Temple's inequality by Wick ordering in two dimensions

(a) A particle in two dimensions has H = −∇² + V with V = x⁴/10 + x²y²/10 + y⁴/5 + x² + y² (ħ²/2m = 1). E₀ is its lowest energy. Enclose E₀ from the mean and variance of H in a Gaussian.
(b) As in (a), with V = x⁴/10 + x²y²/5 + y⁴/5 + x² + y².
(c) As in (a), with V = x⁴/10 + x²y² + y⁴/5 + x² + y².

Bounds are rounded outwards (lower ones down, upper ones up), and energy variances are rounded up. Gaps and percentages come from the rounded numbers as printed.

(a) The ground state is unchanged by every reversal of coordinates that keeps V; let E₁ be the next such level. With V₀ = 16x²/9 + 16y²/9,
  V − V₀ = (1/10)(x² + y²/2 − 35/9)² + (7/40)(y² − 10/9)² − 140/81
V₀'s first such excited state is the one that grows as x² times its Gaussian, at 4/3 + 4/3 + 8/3 + 8/3 = 8, so E₁ ≥ 8 − 140/81 > 31/5 = ρ. If E₁ ≥ ρ, then (H − E₀)(H − ρ) ≥ 0, so a state of mean energy η < ρ and variance σ² gives Temple's bounds η − σ²/(ρ − η) ≤ E₀ ≤ η.

If a Gaussian φ² gives x the variance α, the Wick powers :x²: = x² − α, :x³: = x³ − 3αx and :x⁴: = x⁴ − 6αx² + 3α² are orthogonal, with ⟨(:xⁿ:)²⟩ = n!αⁿ. Mixed powers are their products. In them, the constant term of Hφ/φ is η and the rest gives σ².

Take φ = e^(−9x²/16 − 5y²/8), with variances (4/9, 2/5). Then
  Hφ/φ = x⁴/10 + x²y²/10 + y⁴/5 − 17x²/64 − 9y²/16 + 19/8
    = (1/10):x⁴: + (1/10):x²y²: + (1/5):y⁴: + (197/4800):x²: − (137/3600):y²: + 119069/54000
  σ² = (1/10)²(2048/2187) + (1/10)²(256/2025) + (1/5)²(384/625) + (197/4800)²(32/81) + (137/3600)²(8/25) ≤ 0.0364
with 68% of that from :y⁴:. So η = 119069/54000 and E₀ ≥ 119069/54000 − 0.0364/(31/5 − 119069/54000) > 2.1958.

So 2.1958 ≤ E₀ ≤ 2.2050, a gap of 0.42% of the zero-point energy. Numerically (uncertified) E₀ ≈ 2.20160. On the same scale the lower bound misses it by 0.26%, and the upper by 0.15%.

(b) With V₀ = 16x²/9 + 16y²/9,
  V − V₀ = (1/10)(x² + y² − 35/9)² + y⁴/10 − 245/162
V₀'s first such excited state is the one that grows as x² times its Gaussian, at 4/3 + 4/3 + 8/3 + 8/3 = 8, so E₁ ≥ 8 − 245/162 > 32/5 = ρ.

Take φ = e^(−3x²/5 − 13y²/20), with variances (5/12, 5/13). Then
  Hφ/φ = x⁴/10 + x²y²/5 + y⁴/5 − 11x²/25 − 69y²/100 + 5/2
    = (1/10):x⁴: + (1/5):x²y²: + (1/5):y⁴: − (147/1300):x²: − (283/1950):y²: + 36085/16224
  σ² = (1/10)²(625/864) + (1/5)²(625/6084) + (1/5)²(15000/28561) + (147/1300)²(25/72) + (283/1950)²(50/169) ≤ 0.0431
with 49% of that from :y⁴:. So η = 36085/16224 and E₀ ≥ 36085/16224 − 0.0431/(32/5 − 36085/16224) > 2.2138.

So 2.2138 ≤ E₀ ≤ 2.2242, a gap of 0.47% of the zero-point energy. Numerically (uncertified) E₀ ≈ 2.21895. On the same scale the lower bound misses it by 0.23%, and the upper by 0.24%.

(c) With V₀ = 16x²/9 + 16y²/9,
  V − V₀ = (1/10)(x² + 5y²/4 − 35/9)² + (7/160)(y² + 20/9)² + 3x²y²/4 − 140/81
V₀'s first such excited state is the one that grows as x² times its Gaussian, at 4/3 + 4/3 + 8/3 + 8/3 = 8, so E₁ ≥ 8 − 140/81 > 31/5 = ρ.

Take φ = e^(−3x²/4 − 3y²/4), with variances (1/3, 1/3). Then
  Hφ/φ = x⁴/10 + x²y² + y⁴/5 − 5x²/4 − 5y²/4 + 3
    = (1/10):x⁴: + :x²y²: + (1/5):y⁴: − (43/60):x²: − (31/60):y²: + 107/45
  σ² = (1/10)²(8/27) + (4/81) + (1/5)²(8/27) + (43/60)²(2/9) + (31/60)²(2/9) ≤ 0.238
with 48% of that from :x²:. So η = 107/45 and E₀ ≥ 107/45 − 0.238/(31/5 − 107/45) > 2.3155.

Take φ = e^(−2x²/3 − 2y²/3), with variances (3/8, 3/8). Then
  Hφ/φ = x⁴/10 + x²y² + y⁴/5 − 7x²/9 − 7y²/9 + 8/3
    = (1/10):x⁴: + :x²y²: + (1/5):y⁴: − (8/45):x²: + (17/360):y²: + 4513/1920
  σ² = (1/10)²(243/512) + (81/1024) + (1/5)²(243/512) + (8/45)²(9/32) + (17/360)²(9/32) ≤ 0.113
with 70% of that from :x²y²:. So η = 4513/1920 and E₀ ≥ 4513/1920 − 0.113/(31/5 − 4513/1920) > 2.3211.

So 2.3211 ≤ E₀ ≤ 2.3506, a gap of 1.3% of the zero-point energy. Numerically (uncertified) E₀ ≈ 2.34032. On the same scale the lower bounds 2.3155 and 2.3211 miss it by 1.1% and 0.82%, and the upper bounds 2.3778 and 2.3506 by 1.6% and 0.44%.